One electron on the bare nuclei of C₅H₈O₂ (SMILES CC1(C(=O)O)CC1)

The 15 nuclei of C₅H₈O₂ are fixed by this idealized Z-matrix, in bohr and degrees:
C1
C2 C1 2.85
C3 C2 2.8 C1 116
O4 C3 2.3 C2 124 C1 80
O5 C3 2.55 C2 114 C1 −95
C6 C2 2.85 C1 117 C3 145
C7 C6 2.85 C2 60 C1 105
H8 C1 2.05 C2 112 C3 180
H9 C1 2.05 C2 110 C3 60
H10 C1 2.05 C2 110 C3 −60
H11 O5 1.85 C3 104 C2 180
H12 C6 2.05 C2 118 C7 110
H13 C6 2.05 C2 119 C7 −110
H14 C7 2.05 C2 119 C6 110
H15 C7 2.05 C2 118 C6 −110
One nonrelativistic electron in ℝ³ has H = −½Δ − Σ Zᵢ/rᵢ in atomic units. We enclose the deepest levels of this ion, C₅H₈O₂⁵³⁺.

Bounds are rounded outwards (lower ones down, upper ones up). Percentages come from the printed numbers.

Near a nucleus Z, the other 14 attract by Φ + U₁ + U₂ + …, where the multipole Uₗ has the angular mean square (Mₗrˡ)²/(2l+1), so M₁ is the field. Its 1s level should be near e = −Z²/2 − Φ. Distances are shown rounded, but all sums use them unrounded.
C1: Φ = 6/2.85 + 6/4.79 + 8/6.08 + 8/6.24 + 6/4.86 + 6/4.81 + 3×1/2.05 + 1/7.70 + 1/6.58 + 1/5.20 + 1/5.12 + 1/6.52 ≈ 10.723, so e ≈ −28.723. The fields, 0.74 from C2, 0.26 from C3, 0.26 from C7, 0.25 from C6 and 10 more, combine to M₁ = 1.55; M₂ = 0.273 and M₃ = 0.201.
C2: Φ = 3×6/2.85 + 6/2.8 + 8/4.51 + 8/4.49 + 1/4.09 + 2×1/4.04 + 1/6.005 + 2×1/4.22 + 2×1/4.24 ≈ 13.867, so e ≈ −31.867. The fields, 0.77 from C3, 0.74 from C1, 0.74 from C6, 0.74 from C7 and 10 more, combine to M₁ = 0.488; M₂ = 0.404 and M₃ = 0.280.
C3: Φ = 6/4.79 + 6/2.8 + 8/2.3 + 8/2.55 + 6/4.82 + 6/4.89 + 1/6.56 + 2×1/5.29 + 1/3.49 + 1/5.14 + 1/6.52 + 1/6.60 + 1/5.24 ≈ 13.989, so e ≈ −31.989. The fields, 1.5 from O4, 1.2 from O5, 0.77 from C2, 0.26 from C1 and 10 more, combine to M₁ = 0.183; M₂ = 0.785 and M₃ = 0.473.
O4: Φ = 6/6.08 + 6/4.51 + 6/2.3 + 8/4.24 + 6/5.92 + 6/6.83 + 1/7.90 + 1/6.80 + 1/5.80 + 1/4.22 + 1/5.70 + 1/7.35 + 1/8.61 + 1/7.24 ≈ 9.955, so e ≈ −41.955. The fields, 1.1 from C3, 0.45 from O5, 0.30 from C2, 0.17 from C6 and 10 more, combine to M₁ = 2.24; M₂ = 0.623 and M₃ = 0.224.
O5: Φ = 6/6.24 + 6/4.49 + 6/2.55 + 8/4.24 + 6/6.65 + 6/5.64 + 1/7.94 + 1/5.96 + 2×1/7.14 + 1/1.85 + 1/6.98 + 1/8.49 + 1/5.26 ≈ 10.070, so e ≈ −42.070. The fields, 0.92 from C3, 0.45 from O4, 0.30 from C2, 0.29 from H11 and 10 more, combine to M₁ = 1.89; M₂ = 0.469 and M₃ = 0.192.
C6: Φ = 6/4.86 + 2×6/2.85 + 6/4.82 + 8/5.92 + 8/6.65 + 1/5.13 + 1/6.52 + 1/5.73 + 1/8.001 + 2×1/2.05 + 2×1/4.26 ≈ 11.338, so e ≈ −29.338. The fields, 0.74 from C2, 0.74 from C7, 0.26 from C3, 0.25 from C1 and 10 more, combine to M₁ = 1.80; M₂ = 0.354 and M₃ = 0.189.
C7: Φ = 6/4.81 + 2×6/2.85 + 6/4.89 + 8/6.83 + 8/5.64 + 1/5.04 + 1/5.71 + 1/6.47 + 1/7.34 + 2×1/4.26 + 2×1/2.05 ≈ 11.382, so e ≈ −29.382. The fields, 0.74 from C2, 0.74 from C6, 0.26 from C1, 0.25 from O5 and 10 more, combine to M₁ = 1.79; M₂ = 0.349 and M₃ = 0.189.

Cutting space into disjoint balls and their exterior, with Neumann conditions, lowers every level. For a nucleus alone in a ball of radius d, the slopes of hydrogen's regular s and p solutions at Zd give floors, in units of Z²: O (d = 0.7) has its first two levels above −0.503×64 and −0.181×64; C (d = 0.8) has its first two levels above −0.509×36 and −0.193×36; H (d = 0.6) has no level under −2.557. In C3's ball the others attract by at most Σ Z/(distance − 0.8) ≈ 6/3.99 + 6/2 + 8/1.5 + 8/1.75 + 6/4.02 + 6/4.09 + 1/5.76 + 2×1/4.49 + 1/2.69 + 1/4.34 + 1/5.72 + 1/5.80 + 1/4.44, which rounds up to 19.2. The exterior's potential is harmonic, so it is lowest on some ball's surface. For each ball, here are that attraction, the floors under its first two levels, and the floor under the potential on its surface.
ball | others | first | second | surface
C1 | 13.8 | −32.2 | −20.8 | −21.3
C2 | 18.4 | −36.8 | −25.4 | −25.9
C3 | 19.2 | −37.6 | −26.2 | −26.7
O4 | 12.3 | −44.5 | −23.9 | −23.8
O5 | 12.5 | −44.7 | −24.1 | −24.0
C6 | 14.7 | −33.1 | −21.7 | −22.2
C7 | 14.8 | −33.2 | −21.8 | −22.3
H11 (the worst H) | 15.3 | −17.9 | – | −17.0
So at most 7 levels lie under ρ = −26.7, set by C3's surface, and the ground energy is at least −44.7, against −1458 for the united atom.

With that count, Temple's lower bound lies about σ²/(−26.7 − e) under the energy of a trial function with variance σ². A plain 1s has σ² ≈ M₁²/Z² + 9M₂²/2Z⁴ + 45M₃²/Z⁶. The factor 1 + Σ Uₗ(1/(lZ²) + r/((l+1)Z)), over l ≤ L, cancels those multipoles and gains about 9M₁²/4Z⁴ + 15M₂²/2Z⁶ + 525M₃²/8Z⁸.
C1: σ² ≈ 1.55²/36 + 0.273²/288 + 0.201²/1037 ≈ 0.067, and with every remainder bounded it is at most 0.068, costing 0.068/2.02 = 0.034. Polarizing gains 0.0042 + 1.2×10⁻⁵ + 1.6×10⁻⁶, and leaves σ² ≤ 0.00075, 0.00023, 0.00018 for L = 1, 2, 3.
C2: σ² ≈ 0.488²/36 + 0.404²/288 + 0.280²/1037 ≈ 0.0073, and with every remainder bounded it is at most 0.0074, costing 0.0074/5.17 = 0.0014. Polarizing gains 0.00041 + 2.6×10⁻⁵ + 3.1×10⁻⁶, and leaves σ² ≤ 0.00068, 9.1×10⁻⁵, 4.7×10⁻⁶ for L = 1, 2, 3.
C3: σ² ≈ 0.183²/36 + 0.785²/288 + 0.473²/1037 ≈ 0.0033, and with every remainder bounded it is at most 0.0035, costing 0.0035/5.29 = 0.00066. Polarizing gains 5.8×10⁻⁵ + 9.9×10⁻⁵ + 8.7×10⁻⁶, and leaves σ² ≤ 0.0025, 0.00028, 2.7×10⁻⁵ for L = 1, 2, 3.
O4: σ² ≈ 2.24²/64 + 0.623²/910 + 0.224²/5825 ≈ 0.079, and with every remainder bounded it is at most 0.079, costing 0.079/15.3 = 0.0052. Polarizing gains 0.0028 + 1.1×10⁻⁵ + 2.0×10⁻⁷, and leaves σ² ≤ 0.00070, 7.4×10⁻⁵, 6.1×10⁻⁵ for L = 1, 2, 3.
O5: σ² ≈ 1.89²/64 + 0.469²/910 + 0.192²/5825 ≈ 0.056, and with every remainder bounded it is at most 0.057, costing 0.057/15.4 = 0.0037. Polarizing gains 0.0020 + 6.3×10⁻⁶ + 1.4×10⁻⁷, and leaves σ² ≤ 0.00038, 4.0×10⁻⁵, 3.1×10⁻⁵ for L = 1, 2, 3.
C6: σ² ≈ 1.80²/36 + 0.354²/288 + 0.189²/1037 ≈ 0.090, and with every remainder bounded it is at most 0.091, costing 0.091/2.64 = 0.034. Polarizing gains 0.0056 + 2.0×10⁻⁵ + 1.4×10⁻⁶, and leaves σ² ≤ 0.0012, 0.00033, 0.00028 for L = 1, 2, 3.
C7: σ² ≈ 1.79²/36 + 0.349²/288 + 0.189²/1037 ≈ 0.089, and with every remainder bounded it is at most 0.090, costing 0.090/2.68 = 0.034. Polarizing gains 0.0056 + 2.0×10⁻⁵ + 1.4×10⁻⁶, and leaves σ² ≤ 0.0012, 0.00032, 0.00028 for L = 1, 2, 3.

Lehmann's method treats the 7 functions together: if (H−λ)(H−ρ) is negative on the span of m of them, m levels lie between λ and ρ. Terms between sites are bounded by Cauchy–Schwarz. This and Ritz's upper bounds take 1.1 s of interval arithmetic. The table has each level's enclosure without polarization, its widths before rounding as L grows, and the best enclosure.
level | near | L=0 | widths at L=1, 2, 3 | best | width/Φ
1 | O5 | [−42.0733, −42.0695] | 2×10⁻⁵, 2×10⁻⁶, 2×10⁻⁶ | [−42.071533, −42.071530] | 3×10⁻⁵%
2 | O4 | [−41.9606, −41.9553] | 5×10⁻⁵, 4×10⁻⁶, 3×10⁻⁶ | [−41.958161, −41.958156] | 5×10⁻⁵%
3 | C3 | [−31.98955, −31.98888] | 0.0005, 6×10⁻⁵, 7×10⁻⁶ | [−31.989063, −31.989055] | 6×10⁻⁵%
4 | C2 | [−31.8682, −31.8666] | 0.0001, 2×10⁻⁵, 2×10⁻⁶ | [−31.867124, −31.867121] | 2×10⁻⁵%
5 | C7 | [−29.416, −29.382] | 0.0004, 0.0001, 0.0001 | [−29.3882, −29.3880] | 0.002%
6 | C6 | [−29.373, −29.338] | 0.0004, 0.0001, 0.0001 | [−29.3439, −29.3437] | 0.002%
7 | C1 | [−28.757, −28.723] | 0.0004, 0.0001, 8×10⁻⁵ | [−28.72735, −28.72726] | 0.0008%

The O levels spread over at least 0.113, from O5 up to O4. The C levels spread over at least 3.26, from C3 up to C1. To more digits C6's e is in [−29.3380736, −29.3380735], so level 6 lies between 0.00562 and 0.00583 below it. The balls' −44.7 was 6.2% too low.